Closing an energy window from both sides: the out-of-plane π and unpaired electrons of C₅⁺ as a flat ring with equal angles and spacing 1.30 Å

C₅⁺, as a flat ring with equal angles and spacing 1.30 Å. It lies in the xz plane. We keep 7 electrons in 6 localized ROHF/6-31G orbitals of the doublet, and freeze the other 22. Filled in the mean field: 1 = πy(C2–C1–C5), 2 = πy(C2–C3), 3 = πy(C4–C5). Half filled: 4 = p(C2) + p(C5). Empty: 5 = πy*(C1–C2–C3), 6 = πy*(C1–C5–C4).

H = Σ h_pq E_pq + ½ Σ (pq|rs)(E_pq E_rs − δ_qr E_ps), where E_pq = a_p†a_q + b_p†b_q, and a and b annihilate up and down electrons. Our bounds are for this finite model, defined by these rounded integrals, with h_pq = h_qp, (pq|rs) = (qp|rs) = (rs|pq) and all others zero. Repulsion integrals under 15 were replaced by their mean field. All energies are in millihartree.
h11 = −2670, h22 = −2638, h33 = −2638, h44 = −2559, h55 = −2260, h66 = −2260, h12 = −58, h13 = −58, h15 = 34, h16 = 34, h23 = −71, h25 = 60, h26 = 10, h35 = 10, h36 = 60, h56 = 10
(11|11) = 473, (11|22) = 294, (11|33) = 294, (11|44) = 324, (11|55) = 360, (11|66) = 360, (22|22) = 457, (22|33) = 307, (22|44) = 321, (22|55) = 418, (22|66) = 300, (33|33) = 457, (33|44) = 321, (33|55) = 300, (33|66) = 418, (44|44) = 392, (44|55) = 341, (44|66) = 341, (55|55) = 441, (55|66) = 309, (66|66) = 441
(12|12) = 27, (13|13) = 27, (15|15) = 65, (16|16) = 65, (23|23) = 31, (25|25) = 100, (26|26) = 40, (35|35) = 40, (36|36) = 100, (56|56) = 45
(11|15) = 60, (11|16) = 60, (11|23) = −30, (11|25) = −46, (11|36) = −46, (11|56) = 65, (22|12) = 19, (22|13) = −23, (22|15) = −53, (22|23) = 23, (22|25) = 42, (22|26) = −57, (22|35) = 43, (22|56) = −34, (33|12) = −23, (33|13) = 19, (33|16) = −53, (33|23) = 23, (33|26) = 43, (33|35) = −57, (33|36) = 42, (33|56) = −34, (44|15) = −23, (44|16) = −23, (44|23) = −24, (44|25) = −32, (44|36) = −32, (55|12) = 34, (55|13) = −29, (55|15) = −35, (55|16) = 29, (55|25) = −18, (55|26) = −43, (55|35) = 45, (66|12) = −29, (66|13) = 34, (66|15) = 29, (66|16) = −35, (66|26) = 45, (66|35) = −43, (66|36) = −18
(12|13) = −18, (12|15) = −23, (12|25) = −35, (12|35) = 21, (13|16) = −23, (13|26) = 21, (13|36) = −35, (15|16) = 32, (15|26) = 18, (15|35) = −23, (15|56) = 25, (16|26) = −23, (16|35) = 18, (16|56) = 25, (23|25) = 39, (23|36) = 39, (23|56) = −29, (25|26) = −18, (25|56) = −41, (26|35) = −29, (35|36) = −18, (36|56) = −41

We want a narrow window on the energy E of the lowest doublet. Is the lower bound or the trial state more at fault? The variational 2-RDM (two-electron reduced density matrix) lower bound, or bootstrap, is a semidefinite program. Its unknowns are the one- and two-body moments (expectation values), and it minimizes ⟨H⟩ under conditions that the true state meets. The moments that it finds, the minimizer, need not be those of any state. They can be taken real, and averaged over spin rotations and the changes of orbitals' signs that leave H unchanged. For an open shell, averaging over rotations makes the program smaller but the bound weaker. We start with the sum rules ⟨N⟩ = 7, ⟨E_pq N⟩ = 7⟨E_pq⟩ and ⟨S²⟩ = ¾, and with ⟨O†O⟩ ≥ 0 for every O that removes two electrons (the P condition), adds two (Q) or moves one (G). At each step we try further conditions, going on to larger ones, up to a limit, if none gains much. We shortlist them by their results, and from that list keep the cheapest that gains at least half as much as the best. We then try some larger trial states, and take the smallest that would gain more than that condition did. As if full CI were out of reach, we allow at most 178 coefficients.

For orbital 1, say, α1 = a1†a1, β1 = b1†b1, α1′ = 1 − α1, n1 = E11, m1 = 2 − n1, q1 = n1 − 1, S1 is its spin, and z1 and s1 project on zero and single occupation. A configuration lists the number of electrons in each orbital. The upper bound comes from a cheap configuration-interaction (CI) trial state, here CI in the configurations 222100, 202120, 220102, 211111, 022120 and 022102, at −11753.898. Its main configurations, with their weights rounded down, are 222100 96.8%, 202120 1.0%, 220102 1.0%, 211111 0.51%, 022120 0.24%, 022102 0.24%. We start from the minimizer's likeliest configuration, and add others, now and later, in order of their gains in perturbation theory. Numbers are computed in floating point unless they are called proved. Proved bounds are rounded outwards. Unproved energies and gains can be off by 1 in their last digit, as we round them so that they add up. Working uses the printed numbers, an expectation value given without working uses the unrounded moments, and a 0 may be a small number rounded.

Step 1. P, Q and G give −11780.120, which leaves a gap of 26.222. We show a few of the moments, rounded, in units of 10⁻⁴. We mostly pick ones that differ a lot from the trial state's, or that a test below depends on.
moment | meaning | trial state | minimizer
q4 | excess electrons in orbital 4 | 0 | 1077
s4 | orbital 4 singly occupied | 10000 | 8923
m1n6 | holes in πy(C2–C1–C5) times electrons in πy*(C1–C5–C4) | 96 | 652
m3n6 | holes in πy(C4–C5) times electrons in πy*(C1–C5–C4) | 491 | 1004
S2·S4 | spin correlation of πy(C2–C3) and orbital 4 | 0 | 45
S3·S4 | spin correlation of πy(C4–C5) and orbital 4 | 0 | 45
E51E61 | electrons from πy(C2–C1–C5) to πy*(C1–C2–C3) and from πy(C2–C1–C5) to πy*(C1–C5–C4) | 0 | −1155
Against the trial state, the minimizer changes the terms of H that move no electrons by +48.59. Among the others, it saves most on moving two electrons from πy(C2–C1–C5) to πy*(C1–C2–C3) and πy*(C1–C5–C4) (−7.39), then a pair from πy(C2–C3) to πy*(C1–C2–C3) (−5.87), then a pair from πy(C4–C5) to πy*(C1–C5–C4) (−5.87).

Erdahl's T1 condition is ⟨O†O + OO†⟩ ≥ 0 for any sum O of products of three annihilators. The three-body terms cancel. T2 is like T1, but for products of a creator followed by two annihilators. The negative eigenvalues of the whole T1 matrix, over spin orbitals, add up to −3123 in those units, with most weight on products of the orbitals 125 (17%), 136 (17%), 235 (9%) and 236 (9%). Those of T2 add up to −11054, led by 5†36 (6%), 6†25 (6%), 5†15 (5%) and 6†16 (5%).

To find the numbered tests, we scan thousands of simple inequalities at the minimizer, and pick a few that it breaks, favouring short ones with a large estimated gain.

(1) While orbital 4 holds one electron, the other orbitals have spin 0 or 1, to make ½ in all. Then S4·S = ½(S² + S4² − (S − S4)²) is ¾ or −¼. So S4·S ≤ ¾ s4.
⟨S4·S⟩ = ⟨¾ s4 + S1·S4 + S2·S4 + S3·S4 + S4·S5 + S4·S6⟩ = ¾(8923) + 26 + 45 + 45 + 40 + 40 ≈ 6888
⟨¾ s4 − S4·S⟩ = ¾(8923) − 6888 ≈ −196, which is impossible. The trial state gives 0.

(2) This tests the amplitude for moving two electrons from πy(C2–C3) and πy*(C1–C2–C3) to πy(C4–C5) and πy*(C1–C5–C4) with the T1 operators u = b1a3a6, v = b1a2a5 and w = b1a3a5, writing (u,v) for ⟨u†v + vu†⟩.
(u,u) = ⟨β1α3α6 + β1′α3′α6′⟩ = ⟨α6 + β1′α3′ − β1′α6 − α3′α6⟩ = 302 + 81 − 160 − 247 = −24, which is already impossible
(v,v) = ⟨β1α2α5 + β1′α2′α5′⟩ = ⟨α5 + β1′α2′ − β1′α5 − α2′α5⟩ = 302 + 81 − 160 − 247 = −24, which is already impossible
(w,w) = ⟨β1α3α5 + β1′α3′α5′⟩ = ⟨α5 + β1′α3′ − β1′α5 − α3′α5⟩ = 302 + 81 − 160 − 98 = 125
(u,v) = ⟨a3†a6†a5a2⟩ = 51
(u,w) = ⟨a6†a5 − a6†a5β1′ − a6†a5α3′⟩ = −10 − 104 − (−42) = −72
(v,w) = ⟨−a3†a2β1′ + a3†a2α5⟩ = −10 + 23 = 13
For O = 6u − 5v + 2w, (O,O) = 36(−24) + 25(−24) + 4(125) − 60(51) + 24(−72) − 20(13) = −6012, which is impossible. The trial state gives 1416.

T2′ extends T2 by letting each of its two squares add its own single annihilators, on any of the same orbitals, to O. Three sets in braces give the orbitals for each of O's three factors. Doublet or quartet limits O to that spin.
A condition's cost is its number of Lagrange multipliers: one for an equation or inequality, and r(r + 1)/2 for each spin block with r rows, which makes 2034 for P, Q and G. Its least eigenvalue is that of its matrix at the current minimizer, in the moments' units, with a row for each distinct product of operators. Its gain is the rise in the bound when we add it and solve again.
To search for good orbitals for a type of condition, we estimate the gains of many choices, solve with up to three of the most promising, and list the best. Other candidates may just take the orbitals of a numbered test. In all we solve with 9 conditions, and list 7.
condition | cost | least eigenvalue | gain
(1) alone | 1 | – | 0.366
(2) with any coefficients | 6 | −93 | 1.367
(1) for every choice of orbitals | 6 | – | 0.791
doublet T2 on {5,6}†{2,3}{5,6} | 136 | −100 | 1.718
T1 on {1,2}{5,6}{1,2,3} | 157 | −176 | 5.292
T2 on {5,6}†{2,3}{5,6} | 172 | −100 | 2.379
T2′ on {1,5,6}†{1}{5,6} | 192 | −97 | 1.128
We keep T1 on {1,2}{5,6}{1,2,3}, and the gap falls to 20.930.

We can also lower the upper bound. The trial state has 10 coefficients, one for each spin-adapted configuration, and we try some with more.
trial state | coefficients | fall in energy
the same CI with 022111, 121120, 112102, 121111 and 112111 added | 26 | 8.224
CI with a fixed number of electrons in each group of orbitals (3 in {1,4}, 2 in {2,5}, 2 in {3,6}) | 34 | −5.293
multireference CISD (up to two electrons moved from 222100 or 202120) | 130 | 13.306
CISDT (up to three electrons moved from 222100) | 172 | 12.784
We move to the same CI with 022111, 121120, 112102, 121111 and 112111 added, at −11762.122, and the gap falls to 12.706.

Step 2. The unit is now 10⁻³.
moment | meaning | trial state | minimizer
q4 | excess electrons in orbital 4 | 0 | 56
s4 | orbital 4 singly occupied | 1000 | 913
m1q4 | holes in πy(C2–C1–C5) times excess electrons in orbital 4 | 0 | 49
S4·S5 | spin correlation of orbital 4 and πy*(C1–C2–C3) | 0 | 7
E63² | a pair from πy(C4–C5) to πy*(C1–C5–C4) | −202 | −244

The negative eigenvalues of T1 add up to −130, led by 245 (9%), 346 (8%), 136 (8%) and 125 (8%). Those of T2 add up to −663, led by 6†16 (4%), 5†36 (4%), 6†25 (4%) and 5†15 (3%).

(3) The spin of orbital 4 can couple to πy*(C1–C2–C3) only while that holds one electron, and S4·S5 is −¾ in a singlet and ¼ in a triplet. So S4·S5 ≤ ¼ s5.
⟨¼ s5 − S4·S5⟩ = ¼(8) − 7 = −5, which is impossible. The trial state gives 2.5. Mixing in 5/7.5 ≈ 67% of the trial state would repair it, so alone it can close at most that much of the gap.

(4) X = β4 + α5 + α6 − α1′ − α2′ − β6 takes integer values, so X(X − 1) ≥ 0.
⟨½X(X − 1)⟩ = ⟨α1′ + α2′ + β6 + α1′α2′ − α1′β4 − α1′α5 − α1′α6 + α1′β6 − α2′β4 − α2′α5 − α2′α6 + α2′β6 + β4α5 + β4α6 − β4β6 + α5α6 − α5β6 − α6β6⟩ = 26 + 29 + 29 + 8 − 25 − 14 − 15 + 14 − 28 − 20 − 11 + 8 + 19 + 20 − 24 + 9 − 11 − 25 = −11, which is impossible. The trial state gives 5. So alone it can close at most 11/16 ≈ 69% of the gap.

Braces limit O to some orbitals. We can ask that a few orbitals have a positive reduced density matrix, with only the electron numbers and spins that the other orbitals can complete. Its higher moments are new unknowns, shared with any other condition on those orbitals. A density matrix has a row for each allowed state. Higher moments are chosen to make the least eigenvalue as large as possible, even where kept conditions share them.
We solve with 24 conditions, and list 9. From a long list like this one we also drop some at random, but never the best of all.
condition | cost | least eigenvalue | gain
(3) alone | 1 | – | 0.122
(4) alone | 1 | – | 0.412
density matrix of {4,5} | 15 | −2.7 | 0.122
density matrix of {1,3,6} | 104 | −0.36 | 0.374
T2 on {5,6}†{2,3}{5,6} | 172 | −1.4 | 0.147
doublet T2 on {1,2,3,5,6}†{4}{3,5,6} | 465 | −9.3 | 0.494
T2′ on {4,5,6} | 606 | −8.7 | 0.319
T1 on {1,2,3,5,6} | 875 | −6.6 | 3.020
T2 on {1,5,6}†{5,6}{1,2,3,5} | 1266 | −6.0 | 1.455
The last addition has cut the gain of T2 on {5,6}†{2,3}{5,6} from 2.379 to 0.147. We keep T1 on {1,2,3,5,6}, and the gap falls to 9.686.

trial state | coefficients | fall in energy
the same CI with 220120 and 202102 added | 28 | 1.897
the same CI with 220120, 202102, 220111, 202111, 200122, 020122, 002122, 211120 and 211102 added | 39 | 5.025
CI with at most one singly occupied orbital | 60 | −10.937
multireference CISD (up to two electrons moved from 222100, 202120 or 220102) | 168 | 5.384
We move to the same CI with 220120, 202102, 220111, 202111, 200122, 020122, 002122, 211120 and 211102 added, at −11767.147, and the gap falls to 4.661.

Step 3. The unit is now 10⁻⁴.
moment | meaning | trial state | minimizer
q4 | excess electrons in orbital 4 | 0 | 418
s4 | orbital 4 singly occupied | 10000 | 8914
m2q4 | holes in πy(C2–C3) times excess electrons in orbital 4 | 0 | 358
S4·S5 | spin correlation of orbital 4 and πy*(C1–C2–C3) | 0 | 126
E52² | a pair from πy(C2–C3) to πy*(C1–C2–C3) | −2108 | −2273
Against the trial state, the minimizer changes the terms of H that move no electrons by +13.92. Among the others, it saves most on moving a pair from πy(C2–C3) to πy*(C1–C2–C3) (−1.65), then a pair from πy(C4–C5) to πy*(C1–C5–C4) (−1.65), then an electron from πy(C2–C3) to πy(C4–C5) (−1.64).

The negative eigenvalues of T1 add up to −1142, led by 245 (25%), 346 (25%), 145 (16%) and 146 (16%). Those of T2 add up to −3957, led by 5†45 (7%), 6†46 (7%), 5†36 (5%) and 6†25 (5%).

(5) Let T = S3 + S4, the spin of πy(C4–C5) and orbital 4, and R = S − T. They must couple to spin ½, so T·S = ½(S² + T² − R²) is 0 if T² = 0, and otherwise has these ranges: T² = ¾, −¼ to ¾; T² = 2, −½ to 1. So T² − T·S ≥ 0.
⟨T·R⟩ = ⟨S1·S3 + S2·S3 + S3·S5 + S3·S6 + S1·S4 + S2·S4 + S4·S5 + S4·S6⟩ = −14 + (−2) + (−50) + 3 + 21 + 39 + 126 + 126 = 249
With T·S = T² + T·R, ⟨T² − T·S⟩ = ⟨−T·R⟩ = −249, which is impossible. The trial state gives 52. So alone it can close at most 249/301 ≈ 83% of the gap.

(6) X = β4 + α5 − α1′ − α2′ takes integer values, so X(X − 1) ≥ 0.
⟨½X(X − 1)⟩ = ⟨α1′ + α2′ + α1′α2′ − α1′β4 − α1′α5 − α2′β4 − α2′α5 + β4α5⟩ = 215 + 258 + 43 − 201 − 101 − 232 − 164 + 86 = −96, which is impossible. The trial state gives 70. So alone it can close at most 96/166 ≈ 58% of the gap.

We solve with 11 conditions, and list 8.
condition | cost | least eigenvalue | gain
(6) alone | 1 | – | 0.617
(5) alone | 1 | – | 1.172
(5) for every choice of orbitals | 15 | – | 1.584
T2′ on {5,6}†{4}{5,6} | 115 | −151 | 0.646
T1 on {2,4,5,6} | 220 | −137 | 0.458
T2 on {2,5,6}†{4,6}{2,4,5} | 681 | −146 | 0.864
density matrix of {2,4,5,6} | 846 | −6.5 | 1.163
T2 on {1,5,6}†{5,6}{1,2,3,5} | 1266 | −40 | 1.325
We keep (5) alone, and the gap falls to 3.489.

trial state | coefficients | fall in energy
the same CI with 212110, 221101, 102121 and 120112 added | 47 | 0.123
the same CI with 212110, 221101, 102121, 120112, 012121, 021112, 110122 and 101122 added | 55 | 0.204
multireference CISD (up to two electrons moved from 222100 or 202120) | 130 | 0.057
multireference CISD (up to two electrons moved from 222100, 202120 or 220102) | 168 | 0.359
The condition gained more, so the trial state stays.

Step 4.
moment | meaning | trial state | minimizer
q4 | excess electrons in orbital 4 | 0 | 234
s4 | orbital 4 singly occupied | 10000 | 9480
z3 | πy(C4–C5) empty | 134 | 161
S3·S4 | spin correlation of πy(C4–C5) and orbital 4 | 0 | 86
E63² | a pair from πy(C4–C5) to πy*(C1–C5–C4) | −2108 | −2266

The negative eigenvalues of T1 add up to −441, led by 346 (35%), 245 (19%), 246 (12%) and 145 (12%). Those of T2 add up to −2430, led by 6†46 (6%), 5†45 (5%), 6†25 (5%) and 5†36 (5%).

(7) The spin of orbital 4 can couple to πy(C4–C5) only while that holds one electron. So S3·S4 ≤ ¼ s3.
⟨¼ s3 − S3·S4⟩ = ¼(158) − 86 = −46.5, which is impossible. The trial state gives 17.4. So alone it can close at most 46.5/63.9 ≈ 73% of the gap.

We solve with 11 conditions, and list 6.
condition | cost | least eigenvalue | gain
(7) alone | 1 | – | 0.300
(5) for every choice of orbitals | 15 | – | 0.412
T1 on {4}{1,2,6}{3,5,6} | 189 | −70 | 0.341
density matrix of {2,3,5,6} | 846 | −0.68 | 1.188
T2′ on {2,5,6}†{1,2,3}{1,2,3,5} | 1711 | −31 | 0.856
T2 on {1,2,5,6}†{1,5,6}{2,5,6} | 1896 | −23 | 0.344
We keep the density matrix of {2,3,5,6}, and the gap falls to 2.301.

trial state | coefficients | fall in energy
the same CI with 212110 and 221101 added | 43 | 0.079
the same CI with 212110, 221101, 102121, 120112, 012121, 021112, 110122 and 101122 added | 55 | 0.204
CISD (up to two electrons moved from 222100) | 87 | −0.582
multireference CISD (up to two electrons moved from 222100 or 202120) | 130 | 0.057
The condition gained more, so the trial state stays.

Step 5.
moment | meaning | trial state | minimizer
q4 | excess electrons in orbital 4 | 0 | 243
s4 | orbital 4 singly occupied | 10000 | 9475
m3q4 | holes in πy(C4–C5) times excess electrons in orbital 4 | 0 | 166
S3·S4 | spin correlation of πy(C4–C5) and orbital 4 | 0 | 73
E32 | an electron from πy(C2–C3) to πy(C4–C5) | 30 | 88
Against the trial state, the minimizer changes the terms of H that move no electrons by +8.78. Among the others, it saves most on moving an electron from πy(C2–C3) to πy(C4–C5) (−1.38), then a pair from πy(C4–C5) to πy*(C1–C5–C4) (−0.87), then an electron from πy(C2–C1–C5) to πy*(C1–C5–C4) (−0.82).

The negative eigenvalues of T1 add up to −296, led by 346 (38%), 245 (29%), 246 (11%) and 345 (10%). Those of T2 add up to −1665, led by 6†46 (5%), 3†34 (5%), 5†45 (4%) and 1†25 (3%).

(8) This tests the spins and occupations of πy(C4–C5), orbital 4 and πy*(C1–C5–C4) with the T1 operators u = a3b4a6, v = b3a4a6 and w = a2a4b5.
(u,u) = ⟨α3β4α6 + α3′β4′α6′⟩ = ⟨α3′ − α3′β4 − α3′α6 + β4α6⟩ = 229 − 180 − 156 + 120 = 13
(v,v) = ⟨β3α4α6 + β3′α4′α6′⟩ = ⟨β3′ − β3′α4 − β3′α6 + α4α6⟩ = 229 − 180 − 158 + 160 = 51
(w,w) = ⟨α2α4β5 + α2′α4′β5′⟩ = ⟨α2′ − α2′α4 − α2′β5 + α4β5⟩ = 224 − 179 − 154 + 124 = 15
(u,v) = ⟨−a3†b4†b3a4⟩ = 49
(u,w) = 0
(v,w) = ⟨−a6†b3†b5a2⟩ = 27
For O = 2u − 2v + w, (O,O) = 4(13) + 4(51) + 15 − 8(49) + 4(0) − 4(27) = −229, which is impossible. The trial state gives 511.

We solve with 12 conditions, and list 7.
condition | cost | least eigenvalue | gain
(8) with any coefficients | 6 | −27 | 0.047
T1 on {4}{2,3}{5,6} | 46 | −63 | 0.087
T2 on {2,3,5,6}†{4}{3,6} | 172 | −42 | 0.060
T2′ on {1,2,3,6}†{1,2}{1,5} | 819 | −10 | 0.015
density matrix of {1,2,5,6} | 846 | −0.74 | 0.877
T2′ on {2,5,6}†{1,2,3}{1,2,3,5} | 1711 | −20 | 0.338
all of T1 | 2695 | −70 | 0.102
We keep the density matrix of {1,2,5,6}, and the gap falls to 1.424.

trial state | coefficients | fall in energy
the same CI with 212110 and 221101 added | 43 | 0.079
the same CI with 212110, 221101, 102121, 120112, 012121, 021112, 110122 and 101122 added | 55 | 0.204
multireference CISD (up to two electrons moved from 222100 or 202120) | 130 | 0.057
multireference CISD (up to two electrons moved from 222100, 202120 or 220102) | 168 | 0.359
The condition gained more, so the trial state stays.

Step 6.
moment | meaning | trial state | minimizer
q4 | excess electrons in orbital 4 | 0 | 184
s4 | orbital 4 singly occupied | 10000 | 9616
m3q4 | holes in πy(C4–C5) times excess electrons in orbital 4 | 0 | 195
E32 | an electron from πy(C2–C3) to πy(C4–C5) | 30 | 80
E51 | an electron from πy(C2–C1–C5) to πy*(C1–C2–C3) | 0 | −76

The negative eigenvalues of T1 add up to −31, led by 346 (79%), 245 (11%), 345 (5%) and 145 (4%). Those of T2 add up to −855, led by 3†15 (8%), 1†36 (7%), 3†16 (6%) and 1†16 (5%).

We solve with 8 conditions, and list 5.
condition | cost | least eigenvalue | gain
density matrix of {1,2,3,6} | 846 | −0.55 | 0.695
T2′ on {2,5,6}†{1,2,3}{1,2,3,5} | 1711 | −4.3 | 0.055
all of T1 | 2695 | −15 | 0.000
T2 on {1,2,3,5}†{1,2,3}{3,5,6} | 2874 | −12 | 0.089
T2′ on {1,2,3}†{1,5,6}{1,2,3,5,6} | 3079 | −23 | 0.311
We keep the density matrix of {1,2,3,6}, and the gap falls to 0.729.

trial state | coefficients | fall in energy
the same CI with 212110 and 221101 added | 43 | 0.079
the same CI with 212110, 221101, 102121, 120112, 012121, 021112, 110122 and 101122 added | 55 | 0.204
multireference CISD (up to two electrons moved from 222100 or 202120) | 130 | 0.057
multireference CISD (up to two electrons moved from 222100, 202120 or 220102) | 168 | 0.359
The condition gained more, so the trial state stays.

We stop here, at our limit of six steps.

These six additions cost 3571. Leaving out each addition in turn would lose 0.000, 0.245, 0.000, 1.017, 0.897 and 0.695. So T1 on {1,2}{5,6}{1,2,3}, for one, could now be dropped. For comparison, with the last trial state, P, Q and G would leave 3.241 with all of T1 at a cost of 2695, or 0.450 with all of T2′ at a cost of 30201.

For the member of the multiplet with Sz = S, which S₊ annihilates, instead of the average over rotations, P, Q and G alone would cost 5772 and leave an energy gap of 8.239.

For the conditions that we kept, the Lagrange multipliers write H as a constant plus terms with nonnegative expectation values (a sum-of-squares certificate, too long to print). Rounding them and the trial state, checking in exact arithmetic and rounding the result outwards proves −11767.876 ≤ E ≤ −11767.146.
Evaluating the certificate in the trial state shows where the remaining gap is, rounded so as to add up: 0.055 in P, 0.024 in Q, 0.181 in G, 0.194 in T1 on {1,2,3,5,6}, 0.133 in the density matrix of {2,3,5,6}, 0.063 in the density matrix of {1,2,5,6} and 0.079 in the density matrix of {1,2,3,6}. The other conditions have under 0.001 each. Full CI, which is affordable here, gives −11767.518, so 0.371 of the gap is the trial state's own error.